Ground state of 24 particles with the Riesz repulsion 1/r² on a sphere under gravity

24 identical classical particles lie on the sphere ρ² + z² = 1, each with the energy U = (1 + z) (ρ is the distance from the z axis). Each of the 276 pairs adds v = 1/r², with r the straight-line distance. Enclose the lowest energy E₀ over all configurations.

Bounds are rounded outwards (lower ones down, upper ones up). Gaps come from the printed bounds.

The tangent in r² at r = 1.44 gives v ≥ 0.9645 − 0.23257r² (rounded outwards). All points lie in a ball of squared radius 1, so Σ_pairs r² ≤ 576, while U ≥ 0, and E₀ ≥ 132.2.

The best of 600 numerical descents (point group C4), with its particles grouped by place on the meridian, and with distances and energies from the unrounded positions:
particles | ρ | z | azimuths φ (°) | nearest r | ΣU | Σv within
4 | 0.525 | 0.851 | 0 90 180 270 | 0.743 | 7.404 | 9.064
4 | 0.911 | 0.413 | 44 134 224 314 | 0.722 | 5.653 | 3.015
4 | 0.976 | 0.217 | 88 178 268 358 | 0.717 | 4.870 | 2.624
4 | 0.959 | −0.283 | 33 123 213 303 | 0.711 | 2.869 | 2.717
4 | 0.883 | −0.47 | 76 166 256 346 | 0.711 | 2.120 | 3.209
4 | 0.494 | −0.869 | 31 121 211 301 | 0.699 | 0.523 | 10.233
Pairs between rows add 175.077. The total, verified and rounded up, gives E₀ ≤ 229.38.

Let K(x, x′) = Σ_m K_m(s, s′) cos m(φ − φ′), s being the place on the meridian. If each K_m is a positive semidefinite form in a few functions of s, then Σ_ij K, with i = j included, is a sum of squares. Subtracting it and sharing the one-body terms among the pairs gives E₀ ≥ 276 min [v − 2K(x, x′) + W(x) + W(x′)] with W = [U − K(x, x)]/23. With functions adapted to the trial configuration above, a semidefinite program picks K at sampled positions, and the minimum is then bounded rigorously on small cells that cover all positions. Its dual, the relaxed optimum, is a pair distribution that no configuration need have. The table gives its (uncertified) particle count and mean z in zones cut midway between the rows above. Gaps are relative to 24a|v′(a)| = 94.2, with a = 0.714 the median nearest distance.
functions for m = 0, 1, … | relaxed optimum | lower bound | gap | seconds
5 3 2 | 2.64 at 0.88, 2.63 at 0.44, 4.47 at 0.19, 8.65 at −0.15, 2.31 at −0.54, 3.3 at −0.88 | 191.9 | 40% | 5.7
6 4 4 2 1 | 2.4 at 0.87, 5.42 at 0.57, 3.8 at 0.09, 3.41 at −0.15, 6.5 at −0.54, 2.47 at −0.95 | 216.4 | 14% | 7.2
9 6 5 5 3 2 2 | 3.88 at 0.81, 3.47 at 0.53, 5.41 at 0.11, 3.27 at −0.22, 4.69 at −0.58, 3.28 at −0.86 | 227.29 | 2.2% | 8.7
12 9 8 8 7 6 4 3 2 2 | 3.79 at 0.83, 4.32 at 0.47, 3.74 at 0.13, 4.59 at −0.21, 3.65 at −0.55, 3.91 at −0.85 | 228.56 | 0.87% | 9.7
13 12 11 10 9 8 7 6 5 4 3 2 1 | 3.84 at 0.83, 3.83 at 0.49, 4.39 at 0.15, 4.18 at −0.21, 3.85 at −0.54, 3.91 at −0.85 | 228.67 | 0.75% | 13

A harmonic costs nothing on a thin ring where its own sum vanishes. On the trial's first row of 4, the unrounded angles give Σ_ij cos m(φ − φ′) = 0, 0, 0, 16, 0, 0, 0, 16, 0, 0, 0, 16 for m = 1 to 12. Of the best kernel's gap of 0.71 (with shares from unrounded values), 15% is the trial's Σ_ij K, led by m = 4 (9%) and m = 0 (5%). Passing from sampled positions to whole cells loses 22%, and the rest is pairs above the minimum.

The number n of particles with z > cos(3π/4) ≈ −0.707 is 20 in the trial and 20.21 in the best kernel's relaxed optimum. Adding up the table's zones by their means would give 20.09, but the cut runs through a zone. Once n is fixed, pairs with two, one or no particles there can have separate minima. For n = 20 a new kernel gives 190 × 0.828558 + 80 × 0.828548 + 6 × 0.828543 ≥ 228.68. One more kernel is made for n = 0 to 19 together and one for n = 21 to 24 together (28 s in all), and each n takes the best bound from any kernel, the earlier ones included:
n | E, at least
0 to 3 | 228.72
4 to 6 | 228.71
7 to 11 | 228.70
12 to 15 | 228.69
16 to 23 | 228.68
24 | 228.69
No value of n is ruled out. In all, 228.68 ≤ E₀ ≤ 229.38, a gap of 0.74% against the tangent's 103%.